9 repelling beads joined by 13 springs

Classical beads a to i move in three dimensions. Each of the springs ab, af, bc, bh, bi, cd, ch, de, ef, eg, ei, fg, gh has the energy r²/2, and each of the 36 pairs of beads adds 1/r², r being their distance. Springs can cross. Enclose the lowest energy E₀.

Bounds are rounded outwards (lower ones down, upper ones up), the best c down, and energies in other dimensions up. Unless stated otherwise, gaps come from the printed bounds, and shares of the gap are rounded so that they add up.

For any w > 0, 1/r² ≥ m(w) − wr²/2 with m = √(2w), and equality at w = 2/r⁴. Giving each pair a weight w leaves Σ m(w) plus a quadratic form in the positions, with the matrix Ω = L − L(w), where L is the springs' graph Laplacian and L(w) that of the weights. So Ω ⪰ 0 proves E₀ ≥ Σ m(w).

Equal weights. The degrees are 2, 4, 3, 2, 4, 3, 3, 3, 2, and det(λ − L) = λ(λ − 2)(λ − 4)(λ² − 6λ + 6)(λ² − 7λ + 9)². Its lowest nonzero root, 1.2679, must cover the eigenvalue 9w of L(w), so w = 0.1408 (rounded down) and E₀ ≥ 19.10.

Paths. There are 13, 21, 2 pairs at graph distances D = 1, 2, 3. Try w = c/D⁴. By Cauchy–Schwarz a pair's r² is at most D times the sum of r² along a shortest path, so it loads each spring there by c/D³, shared equally among such paths. The loads, divided by c, are
ab de: 1 + 4/8 + (5/6)/27 = 1.5309
gh: 1 + 4/8 + (1/3)/27 = 1.5123
bi ei: 1 + 4/8 = 1.5
af bc cd ef: 1 + 3/8 + (5/6)/27 = 1.4059
bh eg: 1 + 3/8 = 1.375
ch fg: 1 + 2/8 + (1/3)/27 = 1.2623
Loads up to 1 keep Ω ⪰ 0, so c ≈ 0.6532. The unrounded c gives m ≈ 1.1430, 0.2858, 0.1270 and E₀ ≥ 21.11. Testing Ω directly allows c = 0.7653, for 22.85.

Free weights. E is convex in the Gram matrix of the beads, so its minimum in 8 dimensions is easy to find, and its unrounded distances give the best w, here rounded down.
pairs | D | r | w | m | r in 3D
ab de | 1 | 1.422 | 0.489 | 0.9889 | 1.42
af cd | 1 | 1.362 | 0.581 | 1.0780 | 1.36
bc ef | 1 | 1.356 | 0.591 | 1.0872 | 1.37
bh eg | 1 | 1.329 | 0.641 | 1.1323 | 1.34
bi ei | 1 | 1.395 | 0.528 | 1.0276 | 1.39
ch fg | 1 | 1.264 | 0.784 | 1.2522 | 1.25
gh | 1 | 1.400 | 0.52 | 1.0198 | 1.40
ac df | 2 | 2.582 | 0.045 | 0.3000 | 2.68
ae bd | 2 | 2.159 | 0.0921 | 0.4292 | 2.18
ag dh | 2 | 2.098 | 0.103 | 0.4539 | 2.07
ah dg | 2 | 2.131 | 0.0969 | 0.4402 | 2.09
ai di | 2 | 1.999 | 0.125 | 0.5000 | 1.93
be | 2 | 1.881 | 0.159 | 0.5639 | 1.88
bf ce | 2 | 2.022 | 0.119 | 0.4879 | 2.02
bg eh | 2 | 2.014 | 0.121 | 0.4919 | 2.02
cg fh | 2 | 2.174 | 0.0895 | 0.4231 | 2.16
ci fi | 2 | 2.041 | 0.115 | 0.4796 | 2.00
gi hi | 2 | 2.284 | 0.0735 | 0.3834 | 2.39
ad | 3 | 3.022 | 0.0239 | 0.2186 | 3.16
cf | 3 | 2.703 | 0.0374 | 0.2735 | 2.78
Ω has the diagonal 0.444, 1.26, 0.638, 0.444, 1.26, 0.638, 0.571, 0.571, 0.317, and exact elimination finds only the positive pivots 0.444, 0.672, 0.444, 0.133, 0.01, 0.004, 0.008, 0.001. So E₀ ≥ 23.986. Weights of 14 digits (<0.01 s) give 24.003, and with the best of 150 descents in 3D,
24.003 ≤ E₀ ≤ 24.017.

Relative to the upper bound, the gap is 20% with equal weights, 12% with paths, 4.9% with the best c and 0.058% with free weights. The relaxed optimum spans 4 dimensions (numerically), with Σx² = 6.76, 4.21, 3.56, 0.701 along its principal axes. The trial has Σx² = 7.32, 4.26, 3.87. Of the gap, from unrounded values, 19.7% is the quadratic form Ω, and the tangents lose 80.3%, led by the rows of gi (21.1%), ai (16.6%) and ac (12.8%). The best energies found in 1D (42.810) and in 2D (26.887) obey the same bound.